Pair creation of bosons on a star with four arms

The a are boson annihilation operators. Enclose the lowest eigenvalue E₀ of
  (a) H = 6a₁†a₁ + 9a₂†a₂ + 9a₃†a₃ + 9a₄†a₄ + 9a₅†a₅ + (2a₁a₂ + 2a₁a₃ + 2a₁a₄ + 2a₁a₅ + h.c.)
  (b) H = 7a₁†a₁ + 6a₂†a₂ + 6a₃†a₃ + 6a₄†a₄ + 6a₅†a₅ + (a₁a₂ + a₁a₃ + a₁a₄ + a₁a₅ + h.c.)

Bounds are rounded outwards (lower ones down, upper ones up). Percentages come from the rounded numbers as printed.

(a) Write |A|² for A†A, and share each pair term between the squares of its two sites:
  |5a₁ + a₂† + a₃† + a₄† + a₅†|² = 4 + 25a₁†a₁ + a₂†a₂ + a₃†a₃ + a₄†a₄ + a₅†a₅ + (5a₁a₂ + 5a₁a₃ + 5a₁a₄ + 5a₁a₅ + a₃†a₂ + a₄†a₂ + a₅†a₂ + a₄†a₃ + a₅†a₃ + a₅†a₄ + h.c.)
  |a₁† + 8a₂|² = 1 + a₁†a₁ + 64a₂†a₂ + (8a₁a₂ + h.c.)
  |a₁† + 8a₃|² = 1 + a₁†a₁ + 64a₃†a₃ + (8a₁a₃ + h.c.)
  |a₁† + 8a₄|² = 1 + a₁†a₁ + 64a₄†a₄ + (8a₁a₄ + h.c.)
  |a₁† + 8a₅|² = 1 + a₁†a₁ + 64a₅†a₅ + (8a₁a₅ + h.c.)
Subtracting these from H with weights 1/5, 1/8, 1/8, 1/8, 1/8 leaves R, where
  10R = −13 + 5a₁†a₁ + 8a₂†a₂ + 8a₃†a₃ + 8a₄†a₄ + 8a₅†a₅ − (2a₃†a₂ + 2a₄†a₂ + 2a₅†a₂ + 2a₄†a₃ + 2a₅†a₃ + 2a₅†a₄ + h.c.).
Its quadratic part is diagonally dominant, hence nonnegative, so E₀ ≥ −13/10 = −1.3.

For an upper bound, take (8 − a₁†a₂† − a₁†a₃† − a₁†a₄† − a₁†a₅†)|0⟩. With amplitudes v₀ and vᵢⱼ, pair couplings g and frequencies ω, the energy is 2v₀Σ gᵢⱼvᵢⱼ + Σ (ωᵢ + ωⱼ)vᵢⱼ² over the squared norm. So ⟨H⟩ = [16·(−8) + 15 + 15 + 15 + 15]/68 = −1.

Hence −1.3 ≤ E₀ ≤ −1, a gap of 30% of the trial energy's depth below the vacuum (at 0). Numerically (uncertified) E₀ ≈ −1.1557, so the upper bound has 52% of the slack.

(b) Take
  |12a₁ + a₂† + a₃† + a₄† + a₅†|² = 4 + 144a₁†a₁ + a₂†a₂ + a₃†a₃ + a₄†a₄ + a₅†a₅ + (12a₁a₂ + 12a₁a₃ + 12a₁a₄ + 12a₁a₅ + a₃†a₂ + a₄†a₂ + a₅†a₂ + a₄†a₃ + a₅†a₃ + a₅†a₄ + h.c.)
  |a₁† + 10a₂|² = 1 + a₁†a₁ + 100a₂†a₂ + (10a₁a₂ + h.c.)
  |a₁† + 10a₃|² = 1 + a₁†a₁ + 100a₃†a₃ + (10a₁a₃ + h.c.)
  |a₁† + 10a₄|² = 1 + a₁†a₁ + 100a₄†a₄ + (10a₁a₄ + h.c.)
  |a₁† + 10a₅|² = 1 + a₁†a₁ + 100a₅†a₅ + (10a₁a₅ + h.c.)
Subtracting these from H with weights 1/24, 1/20, 1/20, 1/20, 1/20 leaves R, where
  120R = −44 + 96a₁†a₁ + 115a₂†a₂ + 115a₃†a₃ + 115a₄†a₄ + 115a₅†a₅ − (5a₃†a₂ + 5a₄†a₂ + 5a₅†a₂ + 5a₄†a₃ + 5a₅†a₃ + 5a₅†a₄ + h.c.).
Its quadratic part is diagonally dominant, hence nonnegative, so E₀ ≥ −11/30 ≥ −0.3667.

For an upper bound, take (13 − a₁†a₂† − a₁†a₃† − a₁†a₄† − a₁†a₅†)|0⟩. So ⟨H⟩ = [26·(−4) + 13 + 13 + 13 + 13]/173 = −52/173 ≤ −0.3005.

Hence −0.3667 ≤ E₀ ≤ −0.3005, a gap of 22% of the trial energy's depth below the vacuum (at 0). Numerically E₀ ≈ −0.3153, so the lower bound has 78% of the slack.